The first gap of the optical superlattice −2 cos 4x + 3 cos 6x + 2.5 cos 8x

An atom on the infinite line has H = −d²/dx² + V with V = −2 cos 4x + 3 cos 6x + 2.5 cos 8x, of period π, in recoil units. Bound the gap between bands 1 and 2.

Bounds are rounded outwards (lower ones down, upper ones up). Percentages, and bounds on the gap for this V, come from the printed numbers.

V is even, so by Floquet theory gap n lies between the levels aₙ and bₙ that grow out of cos nx and sin nx. Here they are a₁ and b₁, of antiperiod π. Subdividing the period proves V ≥ v = −4.67, against −7.5 from the amplitudes alone.

a₁ is the lowest level among cos x, cos 3x, cos 5x, …, where
V cos x = −cos 3x + 0.5 cos 5x + 2.75 cos 7x + 1.25 cos 9x
V cos 3x = −cos x + 1.5 cos 3x + 1.25 cos 5x − cos 7x + 1.5 cos 9x + 1.25 cos 11x
V cos 5x = 0.5 cos x + 1.25 cos 3x − cos 9x + 1.5 cos 11x + 1.25 cos 13x
V cos 7x = 2.75 cos x − cos 3x − cos 11x + 1.5 cos 13x + 1.25 cos 15x
V cos 9x = 1.25 cos x + 1.5 cos 3x − cos 5x − cos 13x + 1.5 cos 15x + 1.25 cos 17x
Twice the mean of f(H − E)g, for f and g up to cos 9x, is the matrix

  [1 − E, −1, 0.5, 2.75, 1.25]
  [−1, 10.5 − E, 1.25, −1, 1.5]
  [0.5, 1.25, 25 − E, 0, −1]
  [2.75, −1, 0, 49 − E, 0]
  [1.25, 1.5, −1, 0, 81 − E]

At E = 0.71099 its pivots in Gaussian elimination (exact in sign) are 0.289, 6.33, 22.0, 7.17 and −0.0276. As one is negative, min–max gives a₁ < 0.71099. On the omitted waves H − E ≥ q² + v − E, where q ≥ 11 is the wave number. So the Schur complement is at least the matrix minus Σ uuᵀ/(q² + v − E), with u each wave's column of couplings. For the lower bound take E = 0.7107:

omitted | u | denominator
cos 11x | (0, 1.25, 1.5, −1, 0) | 121 − 4.67 − 0.7107 = 115.6193
cos 13x | (0, 0, 1.25, 1.5, −1) | 169 − 4.67 − 0.7107 = 163.6193
cos 15x | (0, 0, 0, 1.25, 1.5) | 225 − 4.67 − 0.7107 = 219.6193
cos 17x | (0, 0, 0, 0, 1.25) | 289 − 4.67 − 0.7107 = 283.6193

The entries that change are
(2, 2): 9.7893 − 1.5625/115.6193 ≈ 9.775786
(2, 3): 1.25 − 1.875/115.6193 ≈ 1.233783
(2, 4): −1 + 1.25/115.6193 ≈ −0.989189
(3, 3): 24.2893 − 2.25/115.6193 − 1.5625/163.6193 ≈ 24.260290
(3, 4): 0 + 1.5/115.6193 − 1.875/163.6193 ≈ 0.001514
(3, 5): −1 + 1.25/163.6193 ≈ −0.992360
(4, 4): 48.2893 − 1/115.6193 − 2.25/163.6193 − 1.5625/219.6193 ≈ 48.259785
(4, 5): 0 + 1.5/163.6193 − 1.875/219.6193 ≈ 0.000630
(5, 5): 80.2893 − 1/163.6193 − 2.25/219.6193 − 1.5625/283.6193 ≈ 80.267434

The pivots become 0.289, 6.32, 22.0, 7.17 and 0.0194. As none is negative, a₁ ≥ 0.7107.

b₁ is the lowest level among sin x, sin 3x, sin 5x, …, where
V sin x = sin 3x − 2.5 sin 5x + 0.25 sin 7x + 1.25 sin 9x
V sin 3x = sin x − 1.5 sin 3x − 1.25 sin 5x − sin 7x + 1.5 sin 9x + 1.25 sin 11x
V sin 5x = −2.5 sin x − 1.25 sin 3x − sin 9x + 1.5 sin 11x + 1.25 sin 13x
V sin 7x = 0.25 sin x − sin 3x − sin 11x + 1.5 sin 13x + 1.25 sin 15x
V sin 9x = 1.25 sin x + 1.5 sin 3x − sin 5x − sin 13x + 1.5 sin 15x + 1.25 sin 17x
Up to sin 9x the matrix is

  [1 − E, 1, −2.5, 0.25, 1.25]
  [1, 7.5 − E, −1.25, −1, 1.5]
  [−2.5, −1.25, 25 − E, 0, −1]
  [0.25, −1, 0, 49 − E, 0]
  [1.25, 1.5, −1, 0, 81 − E]

At E = 0.6177 its pivots are 0.382, 4.27, 1.48, 38.4 and −0.0142. As one is negative, b₁ < 0.6177. For the lower bound take E = 0.6176:

omitted | u | denominator
sin 11x | (0, 1.25, 1.5, −1, 0) | 121 − 4.67 − 0.6176 = 115.7124
sin 13x | (0, 0, 1.25, 1.5, −1) | 169 − 4.67 − 0.6176 = 163.7124
sin 15x | (0, 0, 0, 1.25, 1.5) | 225 − 4.67 − 0.6176 = 219.7124
sin 17x | (0, 0, 0, 0, 1.25) | 289 − 4.67 − 0.6176 = 283.7124

The entries that change are
(2, 2): 6.8824 − 1.5625/115.7124 ≈ 6.868897
(2, 3): −1.25 − 1.875/115.7124 ≈ −1.266204
(2, 4): −1 + 1.25/115.7124 ≈ −0.989197
(3, 3): 24.3824 − 2.25/115.7124 − 1.5625/163.7124 ≈ 24.353411
(3, 4): 0 + 1.5/115.7124 − 1.875/163.7124 ≈ 0.001510
(3, 5): −1 + 1.25/163.7124 ≈ −0.992365
(4, 4): 48.3824 − 1/115.7124 − 2.25/163.7124 − 1.5625/219.7124 ≈ 48.352903
(4, 5): 0 + 1.5/163.7124 − 1.875/219.7124 ≈ 0.000629
(5, 5): 80.3824 − 1/163.7124 − 2.25/219.7124 − 1.5625/283.7124 ≈ 80.360544

The pivots become 0.382, 4.25, 1.48, 38.4 and 0.0560. As none is negative, b₁ ≥ 0.6176.

So 0.093 ≤ a₁ − b₁ ≤ 0.09339. With other numbers of waves in each sector:

waves | b₁ | a₁ | uncertainty/gap | time
1 | [0.40, 1.01] | [0.53, 1.01] | 1171% | 7 ms
2 | [0.56, 0.85] | [0.69, 0.90] | 537% | 2 ms
3 | [0.616, 0.632] | [0.69, 0.88] | 221% | 6 ms
4 | [0.616, 0.629] | [0.709, 0.737] | 44% | 6 ms
5 | [0.617607, 0.617699] | [0.71070, 0.71099] | 0.41% | 3 ms
6 | [0.617607, 0.617698] | [0.710713, 0.710813] | 0.21% | 7 ms
7 | [0.6176103, 0.6176145] | [0.710715, 0.710757] | 0.050% | 2 ms
8 | [0.61761040, 0.61761111] | [0.7107159, 0.7107181] | 0.0031% | 6 ms
9 | [0.61761041, 0.61761043] | [0.71071596, 0.71071598] | 4.3×10⁻⁵% | 7 ms

The gap therefore lies in [0.09310553, 0.09310557].

A band's Wannier function is centred on x = 0 if its two edges have the same parity, and on π/2 otherwise (Kohn, Zak). Certified with up to 24 waves, and rounded outwards:

band | bottom | top | centre
1 | a₀ ≥ −0.285 | b₁ ≤ 0.618 | π/2
2 | a₁ ≥ 0.710 | a₂ ≤ 2.791 | 0
3 | b₂ ≥ 4.565 | b₃ ≤ 7.439 | 0

Changing one amplitude:

amplitude of cos 8x | a₁ − b₁
−2.5 | [0.517, 0.518]
0 | [0.301, 0.302]
1.25 | [0.196, 0.197]
2.5 | [0.0931, 0.0932]
5 | [−0.108, −0.107]
7.5 | [−0.300, −0.299]

The change of sign proves that gap 1 closes for some amplitude between 2.5 and 5.